He₂³⁺ at a bond length of 8, lowest δg state: a moment bootstrap for the energy, and which identities to add

An electron moves around two fixed nuclei on the z axis: A, of charge 2, at z = −4, and B, of charge 2, at z = 4. Its distances are a from A and b from B. E is the lowest level with angular momentum 2 about the z axis. In atomic units, without the constant Coulomb energy between A and B,
  H = −∇²/2 + V, with V = −2/a − 2/b.
A large variational calculation gives E ≈ −0.477167 (computed), and the continuum for this symmetry starts at 0. The task is to prove a lower bound without a basis set.

The configurations are |a − b| ≤ 8 ≤ a + b. Let c = (a² + b² − 64)/(2ab), the cosine of the angle between the directions to A and B. The lowest state is unique and has no nodes beyond those that its symmetry forces, so it is χ times a function of a and b that is symmetric in a and b, where χ = (x + iy)². As ∇²χ = 0, ∇²(χf) = χΔf, where Δf = ∇²f + 2∇χ·∇f/χ. Then
  |∇a|² = 1, |∇b|² = 1, ∇a·∇b = c, Δa = 6/a, Δb = 6/b.

Let ψ be the lowest state, ⟨X⟩ the mean of X with weight |ψ|², and g = ∇ ln(ψ/χ). For any function f, ⟨f(H − E)⟩ = 0, which after integrating by parts reads
  ⟨f|g|²/2 + f(V − E) − Δf/4⟩ = 0.
For any vector field Y, integrating by parts gives
  ⟨Y·g + div Y/2⟩ = 0,
where div includes the weight |χ|², so that div(h∇v) = ∇h·∇v + hΔv. Here Y and ∇f must stay bounded near the charges, have no jumps, and grow at most like a power, so that no boundary term is left. The bootstrap keeps a few of these identities, forgets that they come from a wave function, and allows any probability distribution of the configuration and of g that satisfies them. The bound is the lowest energy of any allowed distribution. An identity that this distribution already satisfies can't improve it alone. One that it violates may not either, if other distributions tie with it. To prove a bound, add the identities with multipliers, so that f and Y become sums. Completing the square in g gives
  ⟨f(V − E) − Δf/4 + div Y/2 − |Y|²/(2f)⟩ ≤ 0, provided that f ≥ 0.
So if the function in these brackets is nowhere negative with E₀ in place of E, then (E − E₀)⟨f⟩ ≥ 0, and E ≥ E₀. “Proved” means that this was verified rigorously for all configurations by Bernstein subdivision. Proved bounds are rounded down, and the gaps and their percentages come from the bounds and E as printed. Limits are for ε → 0⁺, and a vanishing probability can still add to a mean that is large there. The distributions are rounded, so they meet even the kept identities only to within about 3% of their terms.

Each round scans a list of 16 simple identities for single additions, taking each f with its matching Y. It also looks for groups, by adding all the identities up to some degree and, if they gain, dropping the least useful in turn. It sets aside additions that gain too little, are numerically doubtful, or would bring more than 6 new identities or 17 in all. Of the rest it keeps the one with the largest estimate of ln(old gap/new gap)/(n + 1), even if another has a better bound. Here n is the number of identities added, and the gap is to the computed E. Any other additions shown are picked afterwards, and only if their bounds are worse and don't nearly tie. The tests on the distributions also come afterwards, and play no part in the choice.

Start with (1) and (2):
  (1) f = 1: ⟨|g|²⟩/2 − 2⟨1/a⟩ − 2⟨1/b⟩ − E = 0.
  (2) Y = ∇a + ∇b: ⟨∇a·g⟩ + ⟨∇b·g⟩ + 3⟨1/a⟩ + 3⟨1/b⟩ = 0.
With f = 1 and Y = 0.667∇a + 0.667∇b, E ≥ −0.89 is proved, which leaves a gap of 0.41 to the computed E.
The allowed distribution with the lowest energy is about this one (computed), which no wave function has:
  probability 1 at a = 13, b = 5 (on the axis, on the side of B), with g = −0.667∇a − 0.667∇b
  probability 0.61ε at a = 8 + ε, b = ε (at B), with g = −0.667∇a − 0.667∇b

Round 1. Some of the candidate identities, tested on this distribution with E = −0.89:
  (3) f = ab: ⟨ab|g|²⟩/2 − 3⟨a/b⟩/2 − 3⟨b/a⟩/2 − 2⟨a⟩ − 2⟨b⟩ − ⟨c⟩/2 − E⟨ab⟩ = 0.
    Here the left side is 57.8 − 11.2 − 0.6 − 26.0 − 10.0 − 0.5 + 57.9 ≈ 67.4.
  (4) Y = ab∇a + ab∇b: ⟨ab∇a·g⟩ + ⟨ab∇b·g⟩ + ⟨a(7 + c)⟩/2 + ⟨b(7 + c)⟩/2 = 0.
    Here the left side is −86.7 − 86.7 + 52.0 + 20.0 ≈ −101.4.
  (5) f = a² + b²: ⟨(a² + b²)|g|²⟩/2 − 7 − 2⟨a²/b⟩ − 2⟨a⟩ − 2⟨b²/a⟩ − 2⟨b⟩ − E⟨a² + b²⟩ = 0.
    Here the left side is 173 − 7 − 146 − 26 − 4 − 10 + 173 ≈ 153.
  (6) Y = a²∇a + b²∇b: ⟨a²∇a·g⟩ + ⟨b²∇b·g⟩ + 4⟨a⟩ + 4⟨b⟩ = 0.
    Here the left side is −225 − 33 + 52 + 20 ≈ −186.
  (7) Y = a²∇b + b²∇a: ⟨b²∇a·g⟩ + ⟨a²∇b·g⟩ + 3⟨a²/b⟩ + 3⟨b²/a⟩ + ⟨ac⟩ + ⟨bc⟩ = 0.
    Here the left side is −33 − 225 + 219 + 6 + 13 + 5 ≈ −15.
  (8) f = a³ + b³: ⟨(a³ + b³)|g|²⟩/2 − 6⟨a⟩ − 6⟨b⟩ − 2⟨a³/b⟩ − 2⟨a²⟩ − 2⟨b³/a⟩ − 2⟨b²⟩ − E⟨a³ + b³⟩ = 0.
    Here the left side is 2070 − 80 − 30 − 1500 − 340 − 20 − 50 + 2070 ≈ 2120.
  (9) Y = a³∇b + b³∇a: ⟨b³∇a·g⟩ + ⟨a³∇b·g⟩ + 3⟨a³/b⟩ + 3⟨b³/a⟩ + 3⟨a²c⟩/2 + 3⟨b²c⟩/2 = 0.
    Here the left side is −170 − 2930 + 2260 + 30 + 250 + 40 ≈ −520.
  (10) Y = a³∇a + b³∇b: ⟨a³∇a·g⟩ + ⟨b³∇b·g⟩ + 9⟨a²⟩/2 + 9⟨b²⟩/2 = 0.
    Here the left side is −2930 − 170 + 760 + 110 ≈ −2230.
Adding identities to those kept so far would give (computed):
  (3) and (4): no gain (meaning under about 1% of what is left to gain)
  (5), (6) and (7): E ≥ −0.484
  (8), (9) and (10): E ≥ −0.492
Keep (5), (6) and (7). Leaving one of them out would give, for example (computed):
  (5) and (6) alone: E ≥ −0.591
With f = 1 + 0.0148a² + 0.0148b² and Y = (0.44 + 0.0005a² + 0.014b²)∇a + (0.44 + 0.014a² + 0.0005b²)∇b, E ≥ −0.4836 is proved, which leaves a gap of 0.0064.
The allowed distribution with the lowest energy is about this one (computed), which no wave function has:
  probability 0.986 at a = 7.97, b = 3.79 (on the side of B), with g = −0.313∇a − 0.621∇b
  probability 0.014 at a = 23, b = 15 (on the axis, on the side of B), with g = −0.317∇a − 0.655∇b

Round 2. Some of the candidate identities, tested on this distribution with E = −0.4836:
  (11) f = a + b: ⟨(a + b)|g|²⟩/2 − 3⟨1/a⟩/2 − 3⟨1/b⟩/2 − 4 − 2⟨a/b⟩ − 2⟨b/a⟩ − E⟨a + b⟩ = 0.
    Here the left side is 3.57 − 0.19 − 0.39 − 4.00 − 4.19 − 0.96 + 5.86 ≈ −0.30.
  (12) Y = a∇a + b∇b: ⟨a∇a·g⟩ + ⟨b∇b·g⟩ + 7 = 0.
    Here the left side is −3.89 − 2.79 + 7.00 ≈ 0.32.
  (13) Y = a∇b + b∇a: ⟨b∇a·g⟩ + ⟨a∇b·g⟩ + 3⟨a/b⟩ + 3⟨b/a⟩ + ⟨c⟩ = 0.
    Here the left side is −1.91 − 5.76 + 6.28 + 1.43 + 0.24 ≈ 0.28.
Adding identities to those kept so far would give (computed):
  (11) and (12): E ≥ −0.4792
  (13): E ≥ −0.4812
Keep (11) and (12). Leaving one of them out would give, for example (computed):
  (12) alone: E ≥ −0.4817
  (11) alone: E ≥ −0.4813
With f = 1 − 0.07a − 0.07b + 0.00572a² + 0.00572b² and Y = (0.3566 − 0.046a + 0.00227a² + 0.00228b²)∇a + (0.3566 − 0.046b + 0.00228a² + 0.00227b²)∇b, E ≥ −0.4793 is proved, which leaves a gap of 0.0021.
The allowed distribution with the lowest energy is about this one (computed), which no wave function has:
  probability 0.816 at a = 7.44, b = 4.34 (on the side of B), with g = −0.305∇a − 0.543∇b
  probability 0.13 at a = 9, b = 7 (on the side of B), with g = −0.382∇a − 0.53∇b
  probability 0.054 at a = 14.5, b = 6.5 (on the axis, on the side of B), with g = −0.27∇a − 0.65∇b
  probability 0.02ε at a = 8 + ε, b = ε (at B), with g = −0.17∇a − 0.623∇b

Round 3. Some of the candidate identities, tested on this distribution with E = −0.4793:
  (13) as above.
    Here the left side is −2.31 − 5.16 + 5.54 + 1.80 + 0.25 ≈ 0.12.
  (3) as above.
    Here the left side is 10.6 − 2.8 − 0.9 − 16.0 − 9.6 − 0.1 + 19.0 ≈ 0.2.
  (4) as above.
    Here the left side is −20.4 − 26.2 + 29.3 + 17.5 ≈ 0.2.
Adding identities to those kept so far would give (computed):
  (3), (4) and (13): E ≥ −0.47811
  (4): no gain
  (13): E ≥ −0.47899
Keep (3), (4) and (13). Leaving one of them out would give, for example (computed):
  (3) and (13) alone: E ≥ −0.47889
  (4) and (13) alone: E ≥ −0.47899
With f = 1 − 0.001a − 0.001b + 0.005737a² − 0.0105ab + 0.005737b² and Y = (0.3519 − 0.027a + 0.043b + 0.002a² − 0.005ab + 0.0027b²)∇a + (0.3519 + 0.043a − 0.027b + 0.0027a² − 0.005ab + 0.002b²)∇b, E ≥ −0.47813 is proved, which leaves a gap of 0.00096.
One more round was tried, but did not end in a better proved bound.

With 10 identities, the gap is 0.23% of the first one, and 0.20% of the binding energy.